Carrying a T2′ certificate to a new geometry

Example 1: OF⁻ at 2.10 Å (singlet), in 3-21G

OF⁻, with its nuclei 2.10 Å apart along z. We keep 14 electrons in 16 localized RHF/3-21G orbitals, and freeze 4 core electrons. Filled in Hartree–Fock: 1 = s(O), 2 = px(O), 3 = py(O), 4 = σ(O–F), 5 = s(F), 6 = px(F), 7 = py(F). Empty: 8 = σ*(O–F). Outer (empty, and beyond the valence shells): 9–12 = s, px, py, pz on O; 13–16 = s, px, py, pz on F.

At each geometry H is the Hamiltonian in its own such orbitals, defined by its integrals rounded to doubles, and E₀ is its lowest singlet energy, in this finite basis and not the continuum. Energies are in millihartree, measured from −173.18614 hartree. Hartree–Fock means the solution that our iterations reach, which need not be the lowest. Bounds are proved, rounding errors included, and other numbers are only computed. The bounds are rounded outwards, and the windows between them come from the printed numbers. A solve can stop short of its optimum, usually by under 0.1 millihartree, so two solves of the same program can differ slightly.

A lower bound L comes from a semidefinite program that writes H − L as a sum of squares, plus terms that vanish at this electron number and spin. The P, Q and G conditions supply the squares O†O in which O is a sum of terms a_p a_q (P), of terms a†_p a†_q (Q), or of terms a†_p a_q and a constant (G). The T2′ condition supplies (C + u)†(C + u) + (C + v)(C + v)†, whose three-body parts cancel. Here C is a sum of cubic terms a†_p a_q a_r, and u and v are sums of single annihilators. We use the doublet part of T2′, in which C has spin ½ and is a sum of terms E_pq a_r, where E_pq = a†_p↑ a_q↑ + a†_p↓ a_q↓. The dual program minimizes the energy over one- and two-electron density matrices that give the vanishing terms a zero mean and no allowed square a negative one. No real state need have these relaxed density matrices.

Upper bounds come from selected-CI trial states of up to about 2 million determinants. For each state we try two or more choices of orbitals and starting point, suggested by a rough solve with T2′, and keep the most promising. The number in brackets after each upper bound is the state's second-order perturbation correction, which estimates how far the bound is from the truth, unless the search has missed a lower state. Where a second-order correction has too many terms to sum, we estimate it from a random sample of them. Here Hartree–Fock gives 62.0, and E₀ ≤ −177.2 (0.00). P, Q and G give E₀ ≥ −222.1, a window of 44.9, and adding T2′ gives E₀ ≥ −183.0, a window of 5.8.

We now move the nuclei, and try to reuse that certificate. Its coefficients refer to orbitals, so we first rotate the new Hartree–Fock orbitals, among those of equal occupation, to overlap the old ones as well as they can, comparing their coefficients on symmetrically orthogonalized atomic orbitals. The old relaxed density matrices still satisfy every condition, so their energy with the new H is a ceiling on any of these lower bounds. We try these ways.
- Unchanged: keep the old Q, G and T2′ squares, and charge each pair of electrons the lowest eigenvalue of what is left of H.
- Fixed T2′ squares: multiply their sum by θ, and solve the cheaper program for new P, Q and G squares.
- Repaired: adjust all the old coefficients by least squares until the identity holds. The first 20 steps also penalize the squares' mean at the old density matrices.
- Warm start: take some steps of an iterative solver from the old squares and density matrices, and then make the identity exact, raising the penalty on its error over 120 more steps before a final least-squares repair.
- Cold start: do the same from Hartree–Fock.

The distance goes from 2.10 Å to 1.70 Å.
The least singular value of the orbitals' overlap is 0.99. Among the largest changes, the Fock matrix has f(9,9) going from 2850 to 3035, f(12,12) going from 2159 to 2316 and f(9,13) going from −140 to −274, and the repulsion has (4,4|8,8) going from 431 to 541, (8,8|13,13) going from 358 to 451 and (6,6|8,8) going from 347 to 438.
Hartree–Fock gives 8.2, and the ceiling is −200.0. A new trial state gives E₀ ≤ −227.5 (0.00).
way | E₀ ≥ | window
unchanged | −10180 | about 10000
P, Q and G alone | −262.4 | 34.9
fixed T2′ squares, θ = 0.5 | −253.8 | 26.3
fixed T2′ squares, θ = 0.8 | −258.4 | 30.9
repaired | −246.2 | 18.7
warm start, 40 steps | −230.0 | 2.5
cold start, 40 steps | −229.5 | 2.0
warm start, 150 steps | −228.7 | 1.2
cold start, 150 steps | −228.6 | 1.1
converged | −228.5 | 1.0

The distance goes from 2.10 Å to 2.55 Å.
The least singular value of the orbitals' overlap is 0.99. Among the largest changes, the Fock matrix has f(12,12) going from 2159 to 2011, f(9,16) going from 187 to 75 and f(12,13) going from −194 to −85, and the repulsion has (4,4|8,8) going from 431 to 322, (8,8|16,16) going from 371 to 284 and (8,8|13,13) going from 358 to 273.
Hartree–Fock gives 109.8, and the ceiling is −127.3. A new trial state gives E₀ ≤ −126.9 (−0.01).
way | E₀ ≥ | window
unchanged | −10110 | about 10000
P, Q and G alone | −199.1 | 72.2
fixed T2′ squares, θ = 0.5 | −210.2 | 83.3
fixed T2′ squares, θ = 0.2 | −198.3 | 71.4
repaired | −247.8 | about 120
warm start, 40 steps | −174.9 | 48.0
cold start, 40 steps | −179.2 | 52.3
warm start, 150 steps | −162.4 | 35.5
cold start, 150 steps | −168.3 | 41.4
converged | −155.2 | 28.3

The distance goes from 2.10 Å to 1.45 Å.
The least singular value of the orbitals' overlap is 0.97. Among the largest changes, the Fock matrix has f(9,9) going from 2850 to 3152, f(12,16) going from 203 to −79 and f(8,8) going from 403 to 682, and the repulsion has (4,4|8,8) going from 431 to 608, (8,8|13,13) going from 358 to 510 and (6,6|8,8) going from 347 to 498.
Hartree–Fock gives 0.0, and the ceiling is −140.4. A new trial state gives E₀ ≤ −227.7 (0.00).
way | E₀ ≥ | window
unchanged | −17400 | about 17000
P, Q and G alone | −259.3 | 31.6
fixed T2′ squares, θ = 0.5 | −264.2 | 36.5
fixed T2′ squares, θ = 0.2 | −259.2 | 31.5
repaired | −256.8 | 29.1
warm start, 40 steps | −230.5 | 2.8
cold start, 40 steps | −229.0 | 1.3
warm start, 150 steps | −228.6 | 0.9
cold start, 150 steps | −228.5 | 0.8
converged | −228.4 | 0.7

The distance goes from 2.10 Å to 3.05 Å.
The least singular value of the orbitals' overlap is 0.97. Among the largest changes, the Fock matrix has f(12,12) going from 2159 to 1927, f(12,16) going from 203 to 19 and f(9,9) going from 2850 to 2666, and the repulsion has (4,4|8,8) going from 431 to 223, (8,8|16,16) going from 371 to 209 and (8,8|13,13) going from 358 to 202.
Hartree–Fock gives 134.9, and the ceiling is −58.8. A new trial state gives E₀ ≤ −99.4 (−0.01).
way | E₀ ≥ | window
unchanged | −21000 | about 21000
P, Q and G alone | −198.7 | 99.3
fixed T2′ squares, θ = 0.5 | −258 | about 160
fixed T2′ squares, θ = 0.2 | −212.1 | about 110
repaired | −295 | about 200
warm start, 40 steps | −186.1 | 86.7
cold start, 40 steps | −178.7 | 79.3
warm start, 150 steps | −169.4 | 70.0
cold start, 150 steps | −166.5 | 67.1
converged | −153.7 | 54.3

Example 2: selenium dioxide with its O1–Se and Se–O3 bonds stretched to 2.25 Å, in 3-21G

The definitions and methods carry over from above, with every symbol now referring to this example.

Selenium dioxide (O₂Se, SMILES O=[Se]=O, with its heavy atoms numbered from the left), with its O1–Se and Se–O3 bonds stretched from 1.57 to 2.25 Å. Its nuclei are fixed at these points, in Å:
O1 0 −1.279 0.616
Se 0 0.557 −0.684
O3 0 2.393 0.616
We keep 18 electrons in 24 localized RHF/3-21G orbitals, and freeze 32 core electrons. Filled in Hartree–Fock: 1 = s(O1), 2 = p(O1), 3 = px(O1), 4 = s(Se), 5 = py(Se), 6 = pz(Se), 7 = s(O3), 8 = p(O3), 9 = px(O3). Empty: 10 = σ*(O1–Se), 11 = px(Se), 12 = σ*(Se–O3). Outer (empty, and beyond the valence shells): 13–16 = s, px, py, pz on O1; 17–20 = s, px, py, pz on Se; 21–24 = s, px, py, pz on O3.

Energies are in millihartree, measured from −2537.20396 hartree.

Here Hartree–Fock gives 207.0, and E₀ ≤ −267.5 (−5.6). P, Q and G give E₀ ≥ −374.4, a window of 106.9, and adding T2′ gives E₀ ≥ −288.5, a window of 21.0.

We now move the nuclei, and try to reuse that certificate.

O1–Se and Se–O3 go from 2.25 Å to 1.85 Å, where the nuclei that differ from the full geometry above are at Se 0 0.231 −0.453; O3 0 1.741 0.616.
The least singular value of the orbitals' overlap is 0.90. Among the largest changes, the Fock matrix has f(5,5) going from −471 to −627, f(13,13) going from 2675 to 2796 and f(6,6) going from −448 to −544, and the repulsion has (9,9|9,9) going from 750 to 557, (10,10|10,10) going from 678 to 487 and (3,3|10,10) going from 640 to 465.
Hartree–Fock gives 64.7, and the ceiling is 13.6. A new trial state gives E₀ ≤ −365.7 (−7.8).
way | E₀ ≥ | window
unchanged | −51600 | about 51000
P, Q and G alone | −463.8 | 98.1
fixed T2′ squares, θ = 0.5 | −732 | about 370
fixed T2′ squares, θ = 0.2 | −507 | about 140
repaired | −547 | about 180
warm start, 20 steps | −391.7 | 26.0
cold start, 20 steps | −389.0 | 23.3
warm start, 60 steps | −385.5 | 19.8
cold start, 60 steps | −384.1 | 18.4
converged | −380.3 | 14.6

O1–Se and Se–O3 go from 2.25 Å to 2.70 Å, where the nuclei that differ from the full geometry above are at Se 0 0.925 −0.944; O3 0 3.129 0.616.
The least singular value of the orbitals' overlap is 0.97. Among the largest changes, the Fock matrix has f(15,19) going from −73 to 31, f(13,13) going from 2675 to 2573 and f(5,5) going from −471 to −409, and the repulsion has (10,10|10,10) going from 678 to 788, (5,5|10,10) going from 314 to 235 and (9,9|12,12) going from 640 to 716.
Hartree–Fock gives 246.9, and the ceiling is −112.7. A new trial state gives E₀ ≤ −202.7 (−2.1).
way | E₀ ≥ | window
unchanged | −26100 | about 26000
P, Q and G alone | −307.0 | about 100
fixed T2′ squares, θ = 0.5 | −457 | about 250
fixed T2′ squares, θ = 0.2 | −326.9 | about 120
repaired | −366 | about 160
warm start, 20 steps | −260.8 | 58.1
cold start, 20 steps | −320.4 | about 120
warm start, 60 steps | −246.5 | 43.8
cold start, 60 steps | −322.9 | about 120
converged | −229.9 | 27.2

O1–Se and Se–O3 go from 2.25 Å to 1.57 Å, where the nuclei that differ from the full geometry above are at Se 0 0 −0.29; O3 0 1.279 0.616.
The least singular value of the orbitals' overlap is 0.79. Among the largest changes, the Fock matrix has f(5,5) going from −471 to −784, f(21,21) going from 2675 to 2964 and f(12,12) going from 127 to 325, and the repulsion has (7,7|12,12) going from 696 to 460, (12,12|12,12) going from 678 to 458 and (2,2|10,10) going from 660 to 456.
Hartree–Fock gives 0.0, and the ceiling is 521.4. A new trial state gives E₀ ≤ −354.9 (−4.3).
way | E₀ ≥ | window
unchanged | −67000 | about 67000
P, Q and G alone | −441.0 | 86.1
fixed T2′ squares, θ = 0.5 | −837 | about 480
fixed T2′ squares, θ = 0.2 | −504 | about 150
repaired | −629 | about 270
warm start, 20 steps | −388.7 | 33.8
cold start, 20 steps | −365.9 | 11.0
warm start, 60 steps | −368.4 | 13.5
cold start, 60 steps | −364.0 | 9.1
converged | −362.7 | 7.8

O1–Se and Se–O3 go from 2.25 Å to 3.25 Å, where the nuclei that differ from the full geometry above are at Se 0 1.373 −1.262; O3 0 4.025 0.616.
The least singular value of the orbitals' overlap is 0.93. Among the largest changes, the Fock matrix has f(13,13) going from 2675 to 2502, f(15,19) going from −73 to 57 and f(17,21) going from −142 to −45, and the repulsion has (10,10|10,10) going from 678 to 830, (5,5|10,10) going from 314 to 180 and (6,6|12,12) going from 284 to 171.
Hartree–Fock gives 263.0, and the ceiling is 85.7. A new trial state gives E₀ ≤ −188.9 (−0.37).
way | E₀ ≥ | window
unchanged | −38900 | about 39000
P, Q and G alone | −266.3 | 77.4
fixed T2′ squares, θ = 0.5 | −653 | about 460
fixed T2′ squares, θ = 0.2 | −369 | about 180
repaired | −456 | about 270
warm start, 20 steps | −259.1 | 70.2
cold start, 20 steps | −301.8 | about 110
warm start, 60 steps | −225.7 | 36.8
cold start, 60 steps | −306 | about 120
converged | −204.3 | 15.4

Example 3: ozone with its O2–O3 bond stretched to 1.40 Å, in 6-31G

The definitions and methods carry over from above, with every symbol now referring to this example.

Ozone (O₃, SMILES O=[O+][O-], with its heavy atoms numbered from the left), with its O2–O3 bond stretched from 1.24 to 1.40 Å. Its nuclei are fixed at these points, in Å:
O1 0.262 −1.06 0
O2 −0.409 −0.022 0
O3 0.222 1.228 0
We keep 18 electrons in 24 localized RHF/6-31G orbitals, and freeze 6 core electrons. Filled in Hartree–Fock: 1 = s(O1), 2 = p(O1), 3 = σ(O1–O2), 4 = πz(O1–O2), 5 = sp(O2), 6 = σ(O2–O3), 7 = s(O3), 8 = p(O3), 9 = pz(O3). Empty: 10 = σ*(O1–O2), 11 = πz*(O1–O2–O3), 12 = σ*(O2–O3). Outer (empty, and beyond the valence shells): 13–16 = s, px, py, pz on O1; 17–20 = s, px, py, pz on O2; 21–24 = s, px, py, pz on O3.

Energies are in millihartree, measured from −224.13814 hartree.

Here Hartree–Fock gives 5.8, and E₀ ≤ −460.4 (−12.8). P, Q and G give E₀ ≥ −587.8, a window of 127.4, and adding T2′ gives E₀ ≥ −480.9, a window of 20.5.

We now move the nuclei, and try to reuse that certificate.

O2–O3 goes from 1.40 Å to 1.24 Å, where the nuclei that differ from the full geometry above are at O3 0.148 1.082 0.
The least singular value of the orbitals' overlap is 0.98. Among the largest changes, the Fock matrix has f(6,6) going from −1157 to −1350, f(12,12) going from 262 to 407 and f(23,23) going from 1229 to 1153, and the repulsion has (6,6|12,12) going from 669 to 761, (7,7|11,11) going from 358 to 448 and (8,8|11,11) going from 358 to 446.
Hartree–Fock gives 0.0, and the ceiling is −391.2. A new trial state gives E₀ ≤ −447.2 (−5.3).
way | E₀ ≥ | window
unchanged | −26700 | about 26000
P, Q and G alone | −562 | about 110
fixed T2′ squares, θ = 0.5 | −546.5 | 99.3
fixed T2′ squares, θ = 0.8 | −627 | about 180
repaired | −499.8 | 52.6
warm start, 30 steps | −459.1 | 11.9
cold start, 30 steps | −461.2 | 14.0
warm start, 100 steps | −458.0 | 10.8
cold start, 100 steps | −458.8 | 11.6
converged | −457.8 | 10.6

O2–O3 goes from 1.40 Å to 1.65 Å, where the nuclei that differ from the full geometry above are at O3 0.335 1.451 0.
The least singular value of the orbitals' overlap is 0.97. Among the largest changes, the Fock matrix has f(6,6) going from −1157 to −989, f(6,7) going from −276 to −187 and f(12,12) going from 262 to 178, and the repulsion has (6,6|12,12) going from 669 to 525, (9,9|11,11) going from 396 to 279 and (9,9|9,9) going from 640 to 756.
Hartree–Fock gives 11.0, and the ceiling is −398.8. A new trial state gives E₀ ≤ −467.4 (−11.1).
way | E₀ ≥ | window
unchanged | −35400 | about 35000
P, Q and G alone | −600 | about 130
fixed T2′ squares, θ = 0.5 | −713 | about 250
fixed T2′ squares, θ = 0.2 | −610 | about 140
repaired | −583.9 | about 120
warm start, 30 steps | −493.0 | 25.6
cold start, 30 steps | −507.7 | 40.3
warm start, 100 steps | −490.1 | 22.7
cold start, 100 steps | −496.5 | 29.1
converged | −488.8 | 21.4

O2–O3 goes from 1.40 Å to 1.90 Å, where the nuclei that differ from the full geometry above are at O3 0.447 1.675 0.
The least singular value of the orbitals' overlap is 0.93. Among the largest changes, the Fock matrix has f(6,6) going from −1157 to −911, f(6,7) going from −276 to −127 and f(12,12) going from 262 to 147, and the repulsion has (6,6|12,12) going from 669 to 422, (5,5|12,12) going from 476 to 305 and (11,11|12,12) going from 445 to 275.
Hartree–Fock gives 13.0, and the ceiling is −300.5. A new trial state gives E₀ ≤ −477.9 (−6.1).
way | E₀ ≥ | window
unchanged | −52300 | about 52000
P, Q and G alone | −602 | about 120
fixed T2′ squares, θ = 0.5 | −962 | about 480
fixed T2′ squares, θ = 0.2 | −678 | about 200
repaired | −675 | about 200
warm start, 30 steps | −511.8 | 33.9
cold start, 30 steps | −534.8 | 56.9
warm start, 100 steps | −499.7 | 21.8
cold start, 100 steps | −526.6 | 48.7
converged | −494.8 | 16.9

Example 4: F₂ at 2.00 Å (singlet), in 6-31G*

The definitions and methods carry over from above, with every symbol now referring to this example.

F₂, with its nuclei 2.00 Å apart along z. We keep 14 electrons in 26 localized RHF/6-31G* orbitals, and freeze 4 core electrons. Filled in Hartree–Fock: 1 = s(F1), 2 = px(F1), 3 = py(F1), 4 = σ(F1–F2), 5 = s(F2), 6 = px(F2), 7 = py(F2). Empty: 8 = σ*(F1–F2). Outer (empty, and beyond the valence shells): 9–17 = s, px, py, pz, dxy, dyz, dz², dxz, dx²−y² on F1; 18–26 = s, px, py, pz, dxy, dyz, dz², dxz, dx²−y² on F2.

Energies are in millihartree, measured from −198.67101 hartree.

Here Hartree–Fock gives 139.7, and E₀ ≤ −338.2 (−0.60). P, Q and G give E₀ ≥ −432.5, a window of 94.3, and adding T2′ gives E₀ ≥ −343.7, a window of 5.5.

We now move the nuclei, and try to reuse that certificate.

The distance goes from 2.00 Å to 1.65 Å.
The least singular value of the orbitals' overlap is 0.99. Among the largest changes, the Fock matrix has f(18,18) going from 1678 to 1902, f(9,15) going from 91 to 297 and f(8,15) going from 24 to 228, and the repulsion has (4,4|4,4) going from 589 to 652, (16,16|25,25) going from 274 to 332 and (3,3|23,23) going from 264 to 318.
Hartree–Fock gives 49.6, and the ceiling is −308.8. A new trial state gives E₀ ≤ −364.9 (−0.53).
way | E₀ ≥ | window
unchanged | −6150 | about 5800
P, Q and G alone | −455.3 | 90.4
fixed T2′ squares, θ = 0.5 | −436.7 | 71.8
fixed T2′ squares, θ = 0.8 | −480 | about 120
repaired | −404.2 | 39.3
warm start, 40 steps | −370.2 | 5.3
cold start, 40 steps | −370.8 | 5.9
warm start, 150 steps | −368.5 | 3.6
cold start, 150 steps | −368.8 | 3.9
converged | −368.2 | 3.3

The distance goes from 2.00 Å to 2.45 Å.
The least singular value of the orbitals' overlap is 1.00. Among the largest changes, the Fock matrix has f(15,24) going from −287 to −76, f(12,12) going from 1638 to 1502 and f(9,24) going from −197 to −66, and the repulsion has (15,15|24,24) going from 295 to 235, (15,15|25,25) going from 282 to 228 and (14,14|23,23) going from 274 to 222.
Hartree–Fock gives 228.4, and the ceiling is −314.9. A new trial state gives E₀ ≤ −325.9 (−0.18).
way | E₀ ≥ | window
unchanged | −10500 | about 10000
P, Q and G alone | −424.9 | 99.0
fixed T2′ squares, θ = 0.5 | −412.0 | 86.1
fixed T2′ squares, θ = 0.8 | −596 | about 270
repaired | −385.5 | 59.6
warm start, 40 steps | −343.4 | 17.5
cold start, 40 steps | −352.4 | 26.5
warm start, 150 steps | −338.6 | 12.7
cold start, 150 steps | −342.0 | 16.1
converged | −335.7 | 9.8

The distance goes from 2.00 Å to 1.40 Å.
The least singular value of the orbitals' overlap is 0.97. Among the largest changes, the Fock matrix has f(8,15) going from 24 to 501, f(8,8) going from −136 to 329 and f(18,18) going from 1678 to 2122, and the repulsion has (4,4|4,4) going from 589 to 726, (4,4|8,8) going from 602 to 717 and (2,2|25,25) going from 264 to 365.
Hartree–Fock gives 0.0, and the ceiling is −99.5. A new trial state gives E₀ ≤ −374.8 (−0.69).
way | E₀ ≥ | window
unchanged | −14500 | about 14000
P, Q and G alone | −461.7 | 86.9
fixed T2′ squares, θ = 0.5 | −501 | about 130
fixed T2′ squares, θ = 0.2 | −468.1 | 93.3
repaired | −430.7 | 55.9
warm start, 40 steps | −379.7 | 4.9
cold start, 40 steps | −379.1 | 4.3
warm start, 150 steps | −378.0 | 3.2
cold start, 150 steps | −378.0 | 3.2
converged | −377.7 | 2.9

Example 5: trans-difluorodiazene, in the valence orbitals of 6-31G

The definitions and methods carry over from above, with every symbol now referring to this example.

trans-difluorodiazene (F₂N₂, SMILES F/N=N/F, with its heavy atoms numbered from the left). Its nuclei are fixed at these points, in Å:
F1 −0.088 −1.662 0
N2 0.449 −0.42 0
N3 −0.449 0.42 0
F4 0.088 1.662 0
We keep 24 electrons in 16 localized RHF/6-31G valence orbitals, freeze 8 core electrons and leave out everything beyond the span of the intrinsic atomic orbitals (built on a minimal ANO-RCC basis). Filled in Hartree–Fock: 1 = s(F1), 2 = pz(F1), 3 = p(F1), 4 = σ(F1–N2), 5 = sp(N2), 6 = σ(N2–N3), 7 = πz(N2–N3), 8 = sp(N3), 9 = σ(N3–F4), 10 = s(F4), 11 = pz(F4), 12 = p(F4). Empty: 13 = σ*(F1–N2), 14 = σ*(N2–N3), 15 = πz*(N2–N3), 16 = σ*(N3–F4).

Energies are in millihartree, measured from −307.44616 hartree.

Here Hartree–Fock gives 0.0, and E₀ ≤ −198.5 (−0.01). P, Q and G give E₀ ≥ −231.6, a window of 33.1, and adding T2′ gives E₀ ≥ −200.3, a window of 1.8.

We now move the nuclei, and try to reuse that certificate.

N2–N3 goes from 1.23 Å to 1.45 Å, where the nuclei that differ from the full geometry above are at N3 −0.609 0.57 0; F4 −0.072 1.812 0.
The least singular value of the orbitals' overlap is 0.99. Among the largest changes, the Fock matrix has f(14,14) going from 672 to 338, f(6,6) going from −1332 to −1126 and f(15,15) going from 86 to 8, and the repulsion has (6,6|6,6) going from 882 to 772, (6,6|14,14) going from 780 to 696 and (14,14|14,14) going from 748 to 682.
Hartree–Fock gives 59.9, and the ceiling is −170.2. A new trial state gives E₀ ≤ −180.9 (−0.01).
way | E₀ ≥ | window
unchanged | −20600 | about 20000
P, Q and G alone | −216.3 | 35.4
fixed T2′ squares, θ = 0.5 | −220.6 | 39.7
fixed T2′ squares, θ = 0.2 | −213.2 | 32.3
repaired | −197.2 | 16.3
warm start, 20 steps | −183.7 | 2.8
cold start, 20 steps | −186.7 | 5.8
warm start, 60 steps | −183.6 | 2.7
cold start, 60 steps | −184.5 | 3.6
converged | −183.5 | 2.6

N2–N3 goes from 1.23 Å to 1.75 Å, where the nuclei that differ from the full geometry above are at N3 −0.828 0.776 0; F4 −0.29 2.018 0.
The least singular value of the orbitals' overlap is 0.94. Among the largest changes, the Fock matrix has f(14,14) going from 672 to 110, f(6,6) going from −1332 to −918 and f(7,7) going from −635 to −486, and the repulsion has (6,6|6,6) going from 882 to 667, (6,6|14,14) going from 780 to 601 and (14,14|14,14) going from 748 to 598.
Hartree–Fock gives 172.1, and the ceiling is −81.3. A new trial state gives E₀ ≤ −136.7 (0.00).
way | E₀ ≥ | window
unchanged | −40800 | about 41000
P, Q and G alone | −173.2 | 36.5
fixed T2′ squares, θ = 0.5 | −509 | about 370
fixed T2′ squares, θ = 0.2 | −198.7 | 62.0
repaired | −234.5 | 97.8
warm start, 20 steps | −142.8 | 6.1
cold start, 20 steps | −147.3 | 10.6
warm start, 60 steps | −141.5 | 4.8
cold start, 60 steps | −143.0 | 6.3
converged | −140.8 | 4.1

N2–N3 goes from 1.23 Å to 2.15 Å, where the nuclei that differ from the full geometry above are at N3 −1.12 1.049 0; F4 −0.582 2.292 0.
The least singular value of the orbitals' overlap is 0.87. Among the largest changes, the Fock matrix has f(14,14) going from 672 to −18, f(6,6) going from −1332 to −754 and f(7,7) going from −635 to −430, and the repulsion has (6,6|6,6) going from 882 to 586, (6,6|14,14) going from 780 to 520 and (14,14|14,14) going from 748 to 523.
Hartree–Fock gives 296.3, and the ceiling is 24.9. A new trial state gives E₀ ≤ −111.4 (0.00).
way | E₀ ≥ | window
unchanged | −57500 | about 57000
P, Q and G alone | −140.0 | 28.6
fixed T2′ squares, θ = 0.5 | −740 | about 630
fixed T2′ squares, θ = 0.2 | −267 | about 160
repaired | −304 | about 190
warm start, 20 steps | −123.3 | 11.9
cold start, 20 steps | −128.2 | 16.8
warm start, 60 steps | −117.4 | 6.0
cold start, 60 steps | −119.4 | 8.0
converged | −115.0 | 3.6